Bazley's bounds for a two-electron quantum dot

Two electrons in ℝ² have H = ½(p₁² + p₂² + r₁² + r₂²) + V in oscillator units, with V = 0.5/r at distance r. In effective atomic units that is ω = 4. E is the third level with relative angular momentum 1 (a triplet) and an unexcited centre of mass.

Bounds are rounded outwards (lower ones down, upper ones up). Gaps and other percentages come from the printed numbers.

Write the state as f(r) times the free r exp(−r²/4). On f, H = 3 + K + V, and means ⟨…⟩ have the weight r³ exp(−r²/2). Here Krᵏ = k rᵏ − k(k + 2) rᵏ⁻², so Kr² = −8 + 2r² and Kr⁴ = −24r² + 4r⁴. ⟨Krᵏ⟩ = 0 and ⟨r⟩ = μ = (3/2)√(π/2) ≈ 1.879971 give ⟨r²⟩ = 4, ⟨r³⟩ = 5μ, ⟨r⁴⟩ = 24, ⟨r⁵⟩ = 35μ, ⟨r⁶⟩ = 192, ⟨r⁷⟩ = 315μ, ⟨r⁸⟩ = 1920 and ⟨r⁹⟩ = 3465μ.

K has eigenfunctions f₀ = 1, f₁ = 1 − (1/4)r² and f₂ = 1 − (1/2)r² + (1/24)r⁴, at 0, 2 and 4, and ⟨f₁²⟩ = ⟨1 − (1/2)r² + (1/16)r⁴⟩ = 1 − 2 + 3/2 = 1/2 and ⟨f₂²⟩ = ⟨1 − r² + (1/3)r⁴ − (1/24)r⁶ + (1/576)r⁸⟩ = 1 − 4 + 8 − 8 + 10/3 = 1/3. If P projects on the first n, Schwarz's inequality gives Bazley's V ≥ P(PV⁻¹P)⁻¹P. K plus this smaller operator is an n × n matrix with all other levels untouched, so its levels are lower bounds. V⁻¹ = r/0.5 needs
⟨f₀|r|f₀⟩ = ⟨r⟩ = μ
⟨f₀|r|f₁⟩ = ⟨r − (1/4)r³⟩ = μ − (5/4)μ = −(1/4)μ
⟨f₁|r|f₁⟩ = ⟨r − (1/2)r³ + (1/16)r⁵⟩ = μ − (5/2)μ + (35/16)μ = (11/16)μ
⟨f₀|r|f₂⟩ = ⟨r − (1/2)r³ + (1/24)r⁵⟩ = μ − (5/2)μ + (35/24)μ = −(1/24)μ
⟨f₁|r|f₂⟩ = ⟨r − (3/4)r³ + (1/6)r⁵ − (1/96)r⁷⟩ = μ − (15/4)μ + (35/6)μ − (105/32)μ = −(19/96)μ
⟨f₂|r|f₂⟩ = ⟨r − r³ + (1/3)r⁵ − (1/24)r⁷ + (1/576)r⁹⟩ = μ − 5μ + (35/3)μ − (105/8)μ + (385/64)μ = (107/192)μ.
Normalized, V⁻¹ ≈ [[3.760, −1.329, −0.2714], [−1.329, 5.170, −1.823], [−0.2714, −1.823, 6.286]], which is inverted before rounding.
For n = 3, inverting and adding K gives [[0.3011, 0.0913, 0.0395], [0.0913, 2.2432, 0.0745], [0.0395, 0.0745, 4.1824]], with third eigenvalue 4.186 < 6, so E − 3 ≥ 4.185.

Rayleigh–Ritz in the same functions gives upper bounds. Here are the bounds on E − 3, with gaps relative to V's shift of this level, about 0.247.
n | lower | upper | gap
3 | 4.185 | 4.259 | 30%
4 | 4.215 | 4.251 | 15%
8 | 4.2382 | 4.2476 | 3.8%
16 | 4.2442 | 4.2473 | 1.3%
32 | 4.24617 | 4.24717 | 0.40%
The last step divides the gap by 1.3/0.40 ≈ 3.3 ≈ 2^1.7, and 98% of the rest is the lower bound's, measured from the middle of the final enclosure. Even functions miss the cusp f′(0)/f(0) = 1/6. Inner projections and Rayleigh–Ritz on 8 powers of r, odd ones included (40 ms), give 4.2471508569 ≤ E − 3 ≤ 4.2471508615. Altogether 7.2471508569 ≤ E ≤ 7.2471508615.